Three strictly correlated electrons in a dot of 11 squares

In the continuous plane, the density ρ is constant on unit squares, listed with their lowest corners: A (1,0) 0.2, B (2,0) 0.2, C (0,1) 0.4, D (1,1) 0.3, E (2,1) 0.2, F (3,1) 0.1, G (0,2) 0.5, H (1,2) 0.3, J (2,2) 0.3, K (3,2) 0.2, L (2,3) 0.3. Pairs at distance d repel with w = 1/d. V is the least mean repulsion of any plan, a joint distribution of the 3 positions with density ρ.

Bounds on V are rounded outwards (lower ones down, upper ones up). Gaps come from the printed numbers.

With ∫rρ = (5.2, 6) and ∫r²ρ = 26.600, the mean d² of a pair is at most (26.600 − 63.04/3) ≈ 5.587, which would need a fixed centre of mass. As w is falling and convex in d², V ≥ 1.269.

A plan on cell centres becomes a continuous one, with the same distances, when all particles slide together across their cells. This one gives V ≤ 1.491:
probability | cells | d² | repulsion, rounded
0.1 | AGJ | 5, 5, 4 | 0.4472 + 0.4472 + 0.5000 = 1.3944
0.1 | AHK | 4, 8, 4 | 0.5000 + 0.3536 + 0.5000 = 1.3536
0.1 | BCH | 5, 5, 2 | 0.4472 + 0.4472 + 0.7071 = 1.6015
0.1 | BGJ | 8, 4, 4 | 0.3536 + 0.5000 + 0.5000 = 1.3536
0.2 | CEL | 4, 8, 4 | 0.5000 + 0.3536 + 0.5000 = 1.3536
0.1 | CFH | 9, 2, 5 | 0.3333 + 0.7071 + 0.4472 = 1.4876
0.1 | DGJ | 2, 2, 4 | 0.7071 + 0.7071 + 0.5000 = 1.9142
0.1 | DGK | 2, 5, 9 | 0.7071 + 0.4472 + 0.3333 = 1.4876
0.1 | DGL | 2, 5, 5 | 0.7071 + 0.4472 + 0.4472 = 1.6015

For a lower bound, take any plan and round each coordinate up or down at random, independently and without bias, to a mesh of spacing h. That adds a variance of h²/6 on average, so if w″ ≤ κ the repulsion rises by at most κh²/6 for each pair and axis, or κh² in all. Lowering 1/d to (3c² − d²)/(2c³) for d < c makes κ = 2/c³. Whatever the plan, each cell's weight goes equally to its corners, giving node occupations m. So for any potential u on the nodes, the rounded plan costs at least the mesh bound, Σmu + min(repulsion − Σu), minimized over all their configurations. For h = 1 and c = 2.3, with an optimal u rounded:
y = 0, x = 1, 2, 3: m = 0.05, 0.1, 0.05; u = 0.076, 0.127, 0.017
y = 1, x = 0, 1, 2, 3, 4: m = 0.1, 0.225, 0.225, 0.125, 0.025; u = 0.116, 0.323, 0.35, 0.207, 0
y = 2, x = 0, 1, 2, 3, 4: m = 0.225, 0.375, 0.275, 0.2, 0.075; u = 0.193, 0.412, 0.485, 0.295, 0.034
y = 3, x = 0, 1, 2, 3, 4: m = 0.125, 0.2, 0.225, 0.2, 0.05; u = 0.116, 0.303, 0.35, 0.207, 0
y = 4, x = 2, 3: m = 0.075, 0.075; u = 0.106, 0.017
Rounded down, Σmu is 0.8035 and the minimum is 0.4590, with particles at (2, 0), (2, 2) and (1, 3).

Finer meshes, with upper bounds from sliding plans across cells of side h (the best of which stands for V in gap/V), give
h | nodes | c | mesh bound | κh², rounded up | V ≥ | V ≤ | gap/V | time
1 | 20 | 2.3 | 1.262 | 0.165 | 1.097 | 1.491 | 28% | 0.03 s
1/2 | 61 | 2 | 1.336 | 0.063 | 1.273 | 1.414 | 10% | 0.07 s
1/3 | 124 | 1.9 | 1.356 | 0.033 | 1.323 | 1.400 | 5.5% | 0.3 s
1/4 | 209 | 1.9 | 1.360 | 0.019 | 1.341 | 1.395 | 3.9% | 1 s
1/6 | 445 | 1.8 | 1.3722 | 0.0096 | 1.3626 | 1.3920 | 2.1% | 14 s

Averages over the finest plan (uncertified):
one electron in | the others' centre | nearest neighbour
A, around (1.5, 0.5) | (1.7, 2.5) | 2.0
B, around (2.5, 0.5) | (1.5, 2.4) | 2.1
C, around (0.5, 1.5) | (2.4, 2.2) | 1.8
D, around (1.5, 1.5) | (1.8, 2.5) | 1.8
E, around (2.5, 1.5) | (1.3, 2.5) | 1.9
F, around (3.5, 1.5) | (1.1, 2.0) | 2.2
G, around (0.5, 2.5) | (2.2, 1.8) | 1.8
H, around (1.5, 2.5) | (2.0, 1.5) | 1.8
J, around (2.5, 2.5) | (1.1, 1.5) | 1.9
K, around (3.5, 2.5) | (1.0, 1.9) | 2.2
L, around (2.5, 3.5) | (1.5, 1.6) | 2.1